Critical couplings of two, three and many bosons with the attraction r·e^(−r) + r·e^(−2r)

In the 3D continuum (ħ = 1), N bosons have H = Σ pᵢ²/2 − gΣ v(rᵢⱼ), with v = r·e^(−r) + r·e^(−2r). Let g(N) be the infimum of the g at which H takes negative values. Bound g(3), and compare with g(2).

Final and intermediate bounds are rounded outwards (lower ones down, upper ones up), with the terms of ⟨v⟩ rounded down and the closing ranges of g inwards. Gaps come from the printed bounds.

1. Reduction to a pair. Since Σ pᵢ² ≥ Σ (pᵢ − pⱼ)²/N, H is at least 2/N of a sum of two-body Hamiltonians with coupling Ng/2. So g(N) ≥ 2g(2)/N. As v ≥ 0, by Birman and Schwinger 1/g(2) is the largest eigenvalue of the s-wave kernel K = √v(r)·min(r, r′)·√v(r′) on r > 0. No eigenvalue is negative, so the largest lies between tr K²/tr K and √(tr K²) ≤ tr K.

2. The trace. tr K = ∫rv dr = 2 + 1/4 = 9/4, so g(2) ≥ 0.4444 and g(3) ≥ 2·0.4444/3 = 1111/3750 ≥ 0.2962.

3. The trace of the square. tr K² = 2∫vI dr, where I = ∫₀ʳ s²v ds = 51/8 − (6 + 6r + 3r² + r³)e^(−r) − (3/8 + 3r/4 + 3r²/4 + r³/2)e^(−2r). Collecting equal exponents, tr K² = 2(51/8 − 105/32 − 353/216 − 39/512) = 19123/6912. So 0.6012 ≤ 1/√(tr K²) ≤ g(2) ≤ tr K/tr K² ≤ 0.8133, and g(3) ≥ 2·0.6012/3 = 0.4008.

4. Three bosons. In exp(−(1/8)(r₁₂ + r₁₃ + r₂₃)), integrating out the third particle gives r₁₂ the density (r²/56 + r³/224 + r⁴/2688)e^(−r/2), so ⟨v⟩ ≥ 0.021164 + 0.014109 + 0.003919 + 0.002742 + 0.001097 + 0.000182 = 0.043213. By parts, the kinetic energy for each pair is (1/8)⟨1/r⟩ = 5/224, and ⟨H⟩ < 0 once g⟨v⟩ exceeds it. So g(3) ≤ (5/224)/0.043213 ≤ 0.5166.

5. Many bosons. With all in e^(−r/3), r₁₂ has the density (r²/54 + r³/81 + 2r⁴/729)e^(−2r/3), so ⟨v⟩ ≥ 0.0144 + 0.02304 + 0.01536 + 0.002197 + 0.002197 + 0.000915 = 0.058109. The relative kinetic energy is (1/18)(N − 1), against gN(N − 1)⟨v⟩/2. So N·g(N) ≤ (1/9)/0.058109 ≤ 1.913, while step 1 gives N·g(N) ≥ 1.2024.

Result: 0.4008 ≤ g(3) ≤ 0.5166. Relative to the lower bound on g(2), 0.6012, the gaps are 36.7% (trace) and 19.3% (trace of the square). For 0.5166 < g < 0.6012, three bind and two don't. For 0.3826 < g < 0.4008, five have negative energy and three don't. Numerically g(2) ≈ 0.6113 (uncertified).

Second case. N bosons have H = Σ pᵢ²/2 − gΣ v(rᵢⱼ), with v = r·e^(−r) + 4r·e^(−2r).

1. Reduction to a pair. As in the last case.

2. The trace. tr K = ∫rv dr = 2 + 1 = 3, so g(2) ≥ 0.3333 and g(3) ≥ 2·0.3333/3 = 0.2222.

3. The trace of the square. tr K² = 2∫vI dr, where I = ∫₀ʳ s²v ds = 15/2 − (6 + 6r + 3r² + r³)e^(−r) − (3/2 + 3r + 3r² + 2r³)e^(−2r). Collecting equal exponents, tr K² = 2(15/2 + 21/8 − 353/54 − 39/32) = 2047/432. So 0.4593 ≤ 1/√(tr K²) ≤ g(2) ≤ tr K/tr K² ≤ 0.6332, and g(3) ≥ 2·0.4593/3 = 0.3062.

4. Three bosons. In exp(−(1/6)(r₁₂ + r₁₃ + r₂₃)), integrating out the third particle gives r₁₂ the density (8r²/189 + 8r³/567 + 8r⁴/5103)e^(−2r/3), so ⟨v⟩ ≥ 0.03291 + 0.02633 + 0.00877 + 0.02008 + 0.01004 + 0.00209 = 0.10022. By parts, the kinetic energy for each pair is (1/6)⟨1/r⟩ = 5/126, and ⟨H⟩ < 0 once g⟨v⟩ exceeds it. So g(3) ≤ (5/126)/0.10022 ≤ 0.3960.

5. Many bosons. With all in e^(−0.4r), r₁₂ has the density (0.032r² + 0.0256r³ + 64r⁴/9375)e^(−0.8r), so ⟨v⟩ ≥ 0.01828 + 0.03251 + 0.02408 + 0.01249 + 0.01427 + 0.00679 = 0.10842. The relative kinetic energy is 0.08(N − 1), against gN(N − 1)⟨v⟩/2. So N·g(N) ≤ 0.16/0.10842 ≤ 1.476, while step 1 gives N·g(N) ≥ 0.9186.

Result: 0.3062 ≤ g(3) ≤ 0.3960. Relative to the lower bound on g(2), 0.4593, the gaps are 37.8% (trace) and 19.6% (trace of the square). For 0.3960 < g < 0.4593, three bind and two don't. For 0.2952 < g < 0.3062, five have negative energy and three don't. Numerically g(2) ≈ 0.4683 (uncertified).

Third case. N bosons have H = Σ pᵢ²/2 − gΣ v(rᵢⱼ), with v = r·e^(−r) + 12r·e^(−2r).

1. Reduction to a pair. As in the last case.

2. The trace. tr K = ∫rv dr = 2 + 3 = 5, so g(2) ≥ 0.2 and g(3) ≥ 2·0.2/3 = 2/15 ≥ 0.1333.

3. The trace of the square. tr K² = 2∫vI dr, where I = ∫₀ʳ s²v ds = 21/2 − (6 + 6r + 3r² + r³)e^(−r) − (9/2 + 9r + 9r² + 6r³)e^(−2r). Collecting equal exponents, tr K² = 2(21/2 + 213/8 − 353/18 − 351/32) = 1885/144. So 0.2763 ≤ 1/√(tr K²) ≤ g(2) ≤ tr K/tr K² ≤ 0.3820, and g(3) ≥ 2·0.2763/3 = 0.1842.

4. Three bosons. In exp(−0.2(r₁₂ + r₁₃ + r₂₃)), integrating out the third particle gives r₁₂ the density (64r²/875 + 128r³/4375 + 256r⁴/65625)e^(−0.8r), so ⟨v⟩ ≥ 0.04180 + 0.03716 + 0.01376 + 0.08567 + 0.04895 + 0.01165 = 0.23899. By parts, the kinetic energy for each pair is 0.2⟨1/r⟩ = 2/35, and ⟨H⟩ < 0 once g⟨v⟩ exceeds it. So g(3) ≤ (2/35)/0.23899 ≤ 0.2392.

5. Many bosons. With all in e^(−r/2), r₁₂ has the density (r²/16 + r³/16 + r⁴/48)e^(−r), so ⟨v⟩ ≥ 0.02343 + 0.04687 + 0.03906 + 0.05555 + 0.07407 + 0.04115 = 0.28013. The relative kinetic energy is (1/8)(N − 1), against gN(N − 1)⟨v⟩/2. So N·g(N) ≤ (1/4)/0.28013 ≤ 0.8925, while step 1 gives N·g(N) ≥ 0.5526.

Result: 0.1842 ≤ g(3) ≤ 0.2392. Relative to the lower bound on g(2), 0.2763, the gaps are 38.3% (trace) and 19.9% (trace of the square). For 0.2392 < g < 0.2763, three bind and two don't. For 0.1785 < g < 0.1842, five have negative energy and three don't. Numerically g(2) ≈ 0.2818 (uncertified).

Fourth case. N bosons have H = Σ pᵢ²/2 − gΣ v(rᵢⱼ), with v = r·e^(−r) − r·e^(−2r).

1. Reduction to a pair. As in the last case.

2. The trace. tr K = ∫rv dr = 2 − 1/4 = 7/4, so g(2) ≥ 0.5714 and g(3) ≥ 2·0.5714/3 = 2857/7500 ≥ 0.380.

3. The trace of the square. tr K² = 2∫vI dr, where I = ∫₀ʳ s²v ds = 45/8 − (6 + 6r + 3r² + r³)e^(−r) + (3/8 + 3r/4 + 3r²/4 + r³/2)e^(−2r). Collecting equal exponents, tr K² = 2(45/8 − 201/32 + 353/216 − 39/512) = 12467/6912. So 0.7445 ≤ 1/√(tr K²) ≤ g(2) ≤ tr K/tr K² ≤ 0.9703, and g(3) ≥ 2·0.7445/3 = 1489/3000 ≥ 0.496.

4. Three bosons. In exp(−(1/8)(r₁₂ + r₁₃ + r₂₃)), integrating out the third particle gives r₁₂ the density (r²/56 + r³/224 + r⁴/2688)e^(−r/2), so ⟨v⟩ ≥ 0.021164 + 0.014109 + 0.003919 − 0.002743 − 0.001098 − 0.000183 = 0.035168. By parts, the kinetic energy for each pair is (1/8)⟨1/r⟩ = 5/224, and ⟨H⟩ < 0 once g⟨v⟩ exceeds it. So g(3) ≤ (5/224)/0.035168 ≤ 0.635.

5. Many bosons. With all in e^(−r/3), r₁₂ has the density (r²/54 + r³/81 + 2r⁴/729)e^(−2r/3), so ⟨v⟩ ≥ 0.0144 + 0.02304 + 0.01536 − 0.002198 − 0.002198 − 0.000916 = 0.047488. The relative kinetic energy is (1/18)(N − 1), against gN(N − 1)⟨v⟩/2. So N·g(N) ≤ (1/9)/0.047488 ≤ 2.340, while step 1 gives N·g(N) ≥ 1.489.

Result: 0.496 ≤ g(3) ≤ 0.635. Relative to the lower bound on g(2), 0.7445, the gaps are 34.3% (trace) and 18.7% (trace of the square). For 0.635 < g < 0.7445, three bind and two don't. For 0.468 < g < 0.496, five have negative energy and three don't. Numerically g(2) ≈ 0.7540 (uncertified).